Periodic minorants for the fluxonium potential φ² + 16 cos φ + 1.6 cos 2φ

A Josephson junction shunted by an inductor, at half a flux quantum, has H = 4n² + V in units of its charging energy, with V = φ² + 16 cos φ + 1.6 cos 2φ. Here n = −i d/dφ, and φ runs over the whole line. Bound the two lowest levels, E₀ and E₁.

Bounds, including those on π² and E₁ − E₀, are rounded outwards (lower ones down, upper ones up). Gaps come from the printed numbers.

Replacing the cosines by −17.6 leaves an oscillator of frequency 4, so E₀ ≥ −15.60 and E₁ ≥ −11.60. To do better, take a whole number M, put z = cos(φ/M), and keep the first J of the positive terms in φ² = M²[2(1 − z) + (1/3)(1 − z)² + (4/45)(1 − z)³ + …], for |φ| ≤ πM. Neumann cuts at ±πM only lower the levels, so in each parity the lesser of the inner level and the least V outside is a lower bound. With M = 2, V > 21.6 outside, as π² > 9.8, and J = 1 gives V ≥ 12.8z⁴ + 19.2z² − 8z − 6.4 inside. The inner problem's lowest even and odd states ψ have the sign of a factor G, so μₜ = ∫zᵗGψ dφ are moments of a positive measure (Handy and Bessis). Write (H − E)Gh(z) = GR, with primes for d/dz. Then ∫GRψ dφ = 0 is their recursion.
For E₀, with G = 1 and μ₀ = 1:
  R = (z² − 1)h″ + zh′ + (12.8z⁴ + 19.2z² − 8z − 6.4 − E)h
  12.8μₜ₊₄ + 19.2μₜ₊₂ − 8μₜ₊₁ + [0.2(5t² − 32) − E]μₜ − t(t − 1)μₜ₋₂ = 0
  μ₄ = (32 + 5E + 40μ₁ − 96μ₂)/64
  μ₅ = (27μ₁ + 5Eμ₁ + 40μ₂ − 96μ₃)/64
  μ₆ = (−76 − 15E − 120μ₁ + 312μ₂ + 10Eμ₂ + 80μ₃)/128
At E = −2.9,
  h = −z⁶ + 100z⁵ + 100z⁴ − 190z³ − 200z² + 100z + 113.9
  h′ = −6z⁵ + 500z⁴ + 400z³ − 570z² − 400z + 100
  h″ = −30z⁴ + 2000z³ + 1200z² − 1140z − 400
  R = −12.8z¹⁰ + 1280z⁹ + 1260.8z⁸ − 504z⁷ − 1472.5z⁶ − 1018z⁵ + 417.92z⁴ + 475z³ + 86.88z² − 21.2z + 1.35
R is positive for −1 < z < 1, with minimum 0.46 at z ≈ 0.0741. As h > 0 too, the local energy E + R/h exceeds E, and E₀ > −2.9 (Barta).
For E₁, with G = sin(φ/4) and μ₀ = 1:
  R = (z² − 1)h″ + (2z + 1)h′ + (12.8z⁴ + 19.2z² − 8z − 6.15 − E)h
  12.8μₜ₊₄ + 19.2μₜ₊₂ − 8μₜ₊₁ + [0.05(20t² + 20t − 123) − E]μₜ + tμₜ₋₁ − t(t − 1)μₜ₋₂ = 0
  μ₄ = (123 + 20E + 160μ₁ − 384μ₂)/256
  μ₅ = (−20 + 83μ₁ + 20Eμ₁ + 160μ₂ − 384μ₃)/256
  μ₆ = (−289 − 60E − 560μ₁ + 1158μ₂ + 40Eμ₂ + 320μ₃)/512
At E = −2.65,
  h = z⁶ + 3z⁵ − 7z³ − 3.75z² + 4.66z + 3.45
  h′ = 6z⁵ + 15z⁴ − 21z² − 7.5z + 4.66
  h″ = 30z⁴ + 60z³ − 42z − 7.5
  R = 12.8z¹⁰ + 38.4z⁹ + 19.2z⁸ − 40z⁷ − 33.5z⁶ + 10.748z⁵ + 13.16z⁴ − 0.028z³ − 1.415z² − 0.09z + 0.085
R is positive for −1 < z < 1, with minimum 0.025 at z ≈ 0.254. Also h > 0, so E₁ > −2.65.

The table has the best bounds found for other M and J too, each with an exactly checked h. Diagonalization guides the choice of M, E and the highest moment, and the times leave out the lower orders run first. The gap is from E₀'s lower bound to its best upper bound, which is given below, relative to E₁ − E₀ ≈ 0.0148.

M | J | highest moment in either parity | E₀ ≥ | E₁ ≥ | gap | seconds
2 | 1 | 12 | −2.7 | −2.62 | 98 | 0.2
2 | 2 | 16 | −1.63 | −1.62 | 26 | 0.3
3 | 1 | 20 | −1.85 | −1.84 | 41 | 0.4
3 | 3 | 24 | −1.259 | −1.245 | 1.0 | 0.6
4 | 4 | 40 | −1.24399 | −1.22923 | 0.028 | 3
5 | 8 | 48 | −1.2435822 | −1.228819713 | 9.5×10⁻⁵ | 5

For M = 3 and J = 3 the potential is 51.2z⁶ − 76.8z⁴ + 63.2z³ + 34.2z² − 74.4z + 20.2. Moments up to z⁸, z¹², z¹⁶, z²⁰ and z²⁴ give E₀ ≥ −6.0, −1.56, −1.289, −1.261 and −1.259.

From above, a Gaussian of variance v, and φ times it, have the energies
  1/v + v + 16 exp(−0.5v) + 1.6 exp(−2v)
  3/v + 3v + 16(1 − v) exp(−0.5v) + 1.6(1 − 4v) exp(−2v)

oscillator states of each parity | v | E₀ ≤ | E₁ ≤
1 | 2 | 8.42 | 1.41
4 | 0.7 | −1.228 | −1.217
12 | 0.5 | −1.2435808 | −1.228819674
45 | 0.4 | −1.2435808 | −1.228819675

So the best bounds put the transition energy E₁ − E₀ in [0.01476108, 0.01476253].